Casimir bounds for spins 1/2 on a polyhedron of 4 triangles, 2 quadrilaterals, 2 hexagons and 2 heptagons

All 15 sites have spin s = 1/2. H = Σ J Sᵢ·Sⱼ over 23 bonds:
J = 4 on 1–9, 2–12, 3–4, 4–7, 5–6, 7–8, 10–11, 11–12, 13–15
J = 1 on 1–2, 1–3, 2–3, 4–5, 5–14, 6–7, 6–14, 8–9, 8–10, 9–10, 11–15, 12–13, 13–14, 14–15
Bound E₀, the lowest of its 32,768 energies, by splitting H into solvable pieces.

Bounds are rounded outwards (lower ones down, upper ones up). Gaps, the slack and its shares come from the printed numbers.

If H is a sum of pieces, E₀ is at least the sum of their lowest eigenvalues. S(A) sums the spins on the sites A, so S(A)² = Σ s(s+1) + 2Σ Sᵢ·Sⱼ. Two such spins of sizes a and b, coupled to c (written a ⊗ b → c), have S(A)·S(B) = [c(c+1) − a(a+1) − b(b+1)]/2. Images are under the 4 symmetries generated by (1 9)(2 10)(3 8)(4 7)(5 6)(11 12)(13 15) and (2 3)(4 12)(5 13)(6 15)(7 11)(8 10).

Minimizing each bond, E₀ ≥ −14×(1/2)×(1/2 + 1) − 9×4×(1/2)×(1/2 + 1) = −37.5. That would need S₁₄·S(5,6,13,15) = −4×0.75 = −3, below its minimum −1.5.

A star is a site with some of its neighbours. A linear program shares the couplings among stars:
  S₁·S(2,9) ≥ −(1/2)×(1 + 1) = −1; likewise S₁·S(3,9), S₉·S(1,8) and S₉·S(1,10)
  0.5 S₂·S(3,12) ≥ −0.5×(1/2)×(1 + 1) = −0.5; likewise S₃·S(2,4), S₈·S(7,10) and S₁₀·S(8,11)
  2 S₄·S(3,7) ≥ −2×(1/2)×(1 + 1) = −2; likewise S₇·S(4,8), S₁₁·S(10,12) and S₁₂·S(2,11)
  S₅·S(4,6) ≥ −(1/2)×(1 + 1) = −1; likewise S₆·S(5,7), S₁₃·S(12,15) and S₁₅·S(11,13)
  S₅·S(6,14) ≥ −(1/2)×(1 + 1) = −1; likewise S₆·S(5,14), S₁₃·S(14,15) and S₁₅·S(13,14)
  1.5 S₂·S₁₂ ≥ −1.5×(1/2)×(1/2 + 1) = −1.125; likewise S₃·S₄, S₇·S₈ and S₁₀·S₁₁
Pairs in several pieces get their full J: 4×1 = 4 on 1–9, 5–6; 2×0.5 = 1 on 2–3; 2 + 1.5 + 0.5 = 4 on 2–12; 2×2 = 4 on 4–7 (and pairs equivalent by symmetry). So E₀ ≥ −4×1 − 4×0.5 − 4×2 − 4×1 − 4×1 − 4×1.125 = −26.5. No weights do better: ⟨Sᵢ·Sⱼ⟩ = −0.25 on 1–2, 1–3, 2–3, 4–5, 4–7, 5–14, 6–7, 6–14, 8–9, 8–10, 9–10, 11–12, 11–15, 12–13, 13–14, 14–15; −0.75 on 1–9, 2–12, 3–4, 5–6, 7–8, 10–11, 13–15 obeys all such inequalities at this energy. But it makes S(5,6,14)² = 2.25 + 2×(−0.75 − 2×0.25) = −0.25, below its minimum 0.75.

Adding triangles:
  S₁·S(2,9) ≥ −(1/2)×(1 + 1) = −1; likewise S₁·S(3,9), S₉·S(1,8) and S₉·S(1,10)
  0.5 S₂·S(3,12) ≥ −0.5×(1/2)×(1 + 1) = −0.5; likewise S₃·S(2,4), S₈·S(7,10) and S₁₀·S(8,11)
  2 S₄·S(3,7) ≥ −2×(1/2)×(1 + 1) = −2; likewise S₇·S(4,8), S₁₁·S(10,12) and S₁₂·S(2,11)
  S₅·S(4,6) ≥ −(1/2)×(1 + 1) = −1; likewise S₆·S(5,7), S₁₃·S(12,15) and S₁₅·S(11,13)
  0.5 S(5,6,14)² ≥ 0.5×(1/2)×(3/2) = 0.375; likewise S(13,14,15)²
  1.5 S₂·S₁₂ ≥ −1.5×(1/2)×(1/2 + 1) = −1.125; likewise S₃·S₄, S₇·S₈ and S₁₀·S₁₁
  S₅·S₆ ≥ −(1/2)×(1/2 + 1) = −0.75; likewise S₁₃·S₁₅
Pairs in several pieces get their full J: 4×1 = 4 on 1–9, 5–6; 2×0.5 = 1 on 2–3; 2 + 1.5 + 0.5 = 4 on 2–12; 2×2 = 4 on 4–7 (and pairs equivalent by symmetry). Subtract the squares' s(s+1) terms, 3×0.75 = 2.25. So E₀ ≥ −4×1 − 4×0.5 − 4×2 − 4×1 + 2×0.375 − 4×1.125 − 2×0.75 − 2.25 = −25.5. Bicliques such as S(4,6)·S(5,7) gain nothing.

S(A)², S(B)² and S(A)·S(B) commute, so mixed pieces are solvable too, bonded or not:
  −(1/2) S(1,9)·S(2,3,8,10) + (1/2) S(1,9)² is least at 1 ⊗ 2 → 3: −(1/2)×2 + (1/2)×2 = 0
  (3/2) S₁·S(2,3,9) + (1/4) S(2,3,9)² is least at 1/2 ⊗ 3/2 → 1: (3/2)×(−5/4) + (1/4)×(15/4) = −15/16 [2 images]
  S₄·S(3,5,7) ≥ −(1/2)×(3/2 + 1) = −5/4; likewise S₇·S(4,6,8), S₁₁·S(10,12,15) and S₁₂·S(2,11,13)
  (1/8) S(2,3,4)² ≥ (1/8)×(1/2)×(3/2) = 3/32; likewise S(2,3,12)², S(7,8,10)² and S(8,10,11)²
  S₄·S(3,7) ≥ −(1/2)×(1 + 1) = −1; likewise S₇·S(4,8), S₁₁·S(10,12) and S₁₂·S(2,11)
  (1/2) S(5,6,14)² ≥ (1/2)×(1/2)×(3/2) = 3/8; likewise S(13,14,15)²
  −(1/4) S₂·S₄ ≥ −(1/4)×(1/2)×(1/2) = −1/16; likewise S₃·S₁₂, S₇·S₁₀ and S₈·S₁₁
  (7/4) S₂·S₁₂ ≥ −(7/4)×(1/2)×(1/2 + 1) = −21/16; likewise S₃·S₄, S₇·S₈ and S₁₀·S₁₁
  3 S₅·S₆ ≥ −3×(1/2)×(1/2 + 1) = −9/4; likewise S₁₃·S₁₅
Pairs in several pieces get their full J: 3/2 − 1/2 = 1 on 1–2; 1/2 − 1/2 = 0 on 1–8; 2×3/2 + 1 = 4 on 1–9; 1/2 + 2×1/4 = 1 on 2–3; 1/4 − 1/4 = 0 on 2–4; 7/4 + 2×1 + 1/4 = 4 on 2–12; 4×1 = 4 on 4–7; 3 + 1 = 4 on 5–6 (and pairs equivalent by symmetry). Subtract the squares' s(s+1) terms, 7×(3/4) = 21/4. So E₀ ≥ −2×15/16 − 4×5/4 + 4×3/32 − 4×1 + 2×3/8 − 4×1/16 − 4×21/16 − 2×9/4 − 21/4 = −25.

Any state's mean energy bounds E₀ from above. A collinear state with 2, 3, 5, 7, 9, 11, 13 down frustrates 2–3, 6–14, 8–10, 14–15 and gives −9×1 − 10×0.25 + 4×0.25 = −10.5. In a coupled state Sᵢ acts as gᵢS(A) (projection theorem), with g = 1 at first. Joining A to B adds the energy K times the product S(A)·S(B), where K = Σ J gᵢgⱼ over the bonds between them:
  S₁₀ with S₁₁, 1/2 ⊗ 1/2 → 0: product (0 − 0.75 − 0.75)/2 = −0.75, K = 4, energy −3.
  S₅ with S₆, 1/2 ⊗ 1/2 → 0: product (0 − 0.75 − 0.75)/2 = −0.75, K = 4, energy −3.
  S₇ with S₈, 1/2 ⊗ 1/2 → 0: product (0 − 0.75 − 0.75)/2 = −0.75, K = 4, energy −3.
  S₃ with S₄, 1/2 ⊗ 1/2 → 0: product (0 − 0.75 − 0.75)/2 = −0.75, K = 4, energy −3.
  S₁ with S₉, 1/2 ⊗ 1/2 → 0: product (0 − 0.75 − 0.75)/2 = −0.75, K = 4, energy −3.
  S₂ with S₁₂, 1/2 ⊗ 1/2 → 0: product (0 − 0.75 − 0.75)/2 = −0.75, K = 4, energy −3.
  S₁₃ with S₁₅, 1/2 ⊗ 1/2 → 0: product (0 − 0.75 − 0.75)/2 = −0.75, K = 4, energy −3.
So E₀ ≤ −7×3 = −21, with S = 1/2 carried by S₁₄.

method | certified E₀ | relative gap to −22.280
23 bonds | ≥ −37.500 | 68%
+ 67 stars | ≥ −26.500 | 19%
+ 4 triangles | ≥ −25.500 | 14%
+ 2 bicliques | ≥ −25.500 | 14%
27 pieces as above | ≥ −25.000 | 12%
best mixed pieces found on pairs, ≤ 6 connected sites, stars or bicliques (0.2 s) | ≥ −24.901 | 12%
SDP, ⟨O†O⟩ ≥ 0 for O linear in the spins (32 moments, <0.1 s) | ≥ −32.419 | 46%
SDP, O quadratic (1103 moments, 2 s) | ≥ −22.292 | 0.054%
collinear | ≤ −10.500 | 53%
coupled | ≤ −21.000 | 5.7%
matrix-product state (59 multiplets kept, S = 1/2, 0.8 s) | ≤ −22.280 | 0

Uncertified ⟨Sᵢ·Sⱼ⟩, averaged over images, in the matrix-product state (coupled state in brackets): −0.073 (0.000) on 1–2, −0.728 (−0.750) on 1–9, −0.068 (0.000) on 2–3, −0.662 (−0.750) on 2–12, −0.071 (0.000) on 4–5, −0.268 (0.000) on 4–7, −0.740 (−0.750) on 5–6, −0.001 (0.000) on 5–14. The last split's slack, −22.28 + 25 = 2.72, divides among its pieces by how far their means in that state (from unrounded correlations) exceed their minima:
piece | mean | minimum | share with images
S₄·S(3,5,7) | −1.00 | −1.25 | 37%
1.75 S₂·S₁₂ | −1.158 | −1.3125 | 23%
1.5 S₁·S(2,3,9) + 0.25 S(2,3,9)² | −0.72 | −0.9375 | 16%
S₄·S(3,7) | −0.930 | −1 | 10%
−0.25 S₂·S₄ | −0.013 | −0.0625 | 7%
0.125 S(2,3,4)² | 0.112 | 3/32 | 3%
3 S₅·S₆ | −2.221 | −2.25 | 2%
−0.5 S(1,9)·S(2,3,8,10) + 0.5 S(1,9)² | 0.040 | 0 | 1%
0.5 S(5,6,14)² | 0.383 | 0.375 | 1%